Proving the ground-state spin of a seven-site cluster with 10 bonds as the repulsion varies

The seven sites have one orbital each, and the 10 bonds are 1–2–…–7, 1–6, 2–6, 3–5 and 3–7. The Hamiltonian is H = −t Σ hᵢⱼ + U Σ nᵢ↑nᵢ↓, where hᵢⱼ = Σσ (c†ᵢσ cⱼσ + h.c.) hops along a bond. Here t = 1, so energies are in units of t.

E(S) is the finite model's lowest energy with six electrons and total spin S. Which spin is lowest at each point of 0.5 ≤ U ≤ 2?

Lower bounds are rounded down, intervals where the spin is proved are rounded inwards, and those that contain a crossing outwards. Percentages come from the printed intervals.

The one-electron levels are −3.018, −1.414, −0.310, 0, 0.870, 1.414 and 2.458, so six free electrons close a shell below a gap of 0.310. Values on a grid prove nothing in between, but each E is a minimum of functions linear in U, and so is concave. It therefore lies above the chord through any two lower bounds, between their points, and below the straight line ⟨H(U)⟩ of any one trial state, whose slope is that state's number of doubly occupied sites. The lower bounds below come from verified Cholesky factorizations (the numbers of multiplets are 490 for S = 0 and 588 for S = 1; 1 s in all), and the lines from the lowest state at each point, rounded upwards.

U | E(0) ≥ | line above E(0) | E(1) ≥ | line above E(1) | other spins ≥
0.5 | −8.8033 | −9.4542 + 1.302U | −8.6453 | −9.1526 + 1.0149U | −6.5543
1.1 | −8.0654 | −9.3381 + 1.1572U | −8.0669 | −9.0712 + 0.9132U | −6.1800
1.2 | −7.9509 | −9.3099 + 1.1326U | −7.9764 | −9.0518 + 0.8963U | −6.1207
1.5 | −7.6749 | −8.9432 + 0.8456U | −7.7151 | −8.984 + 0.8461U | −5.9485
2 | −7.2749 | −8.7859 + 0.7556U | −7.3126 | −8.8413 + 0.7644U | −5.6804

The lines above E(1) from U = 1.5 and 2 meet at U ≈ 1.7466, at a height of −7.5062. The nearest rival chord, under E(0), is at −7.4776 there and clears both ends too, so S = 1 on that whole interval. Between U = 1.1 and 0.5, the chord under E(0) minus the line −9.0712 + 0.9132U above E(1) goes from 0.00128 to −0.1887, which gives S = 1 from 1.1 down to 1.096. The points were chosen one at a time, each near the middle of a long stretch that was still open. Using every interval's chords and the lines from its two ends, they decide this much:

point added | proved | share of the range left open
0.5 and 2 | S = 0 on (0.5, 0.88); S = 1 on (1.86, 2) | 65%
1.5 | S = 0 on (0.5, 0.92); S = 1 on (1.36, 2) | 29%
1.2 | S = 0 on (0.5, 1.055); S = 1 on (1.122, 2) | 4.5%
1.1 | S = 0 on (0.5, 1.091); S = 1 on (1.096, 2) | 0.33%

The singlet and the triplet cross somewhere in 1.091 ≤ U ≤ 1.096. At U = 1.1 their lines' slopes are 1.1572 and 0.9132, so raising U favours the triplet.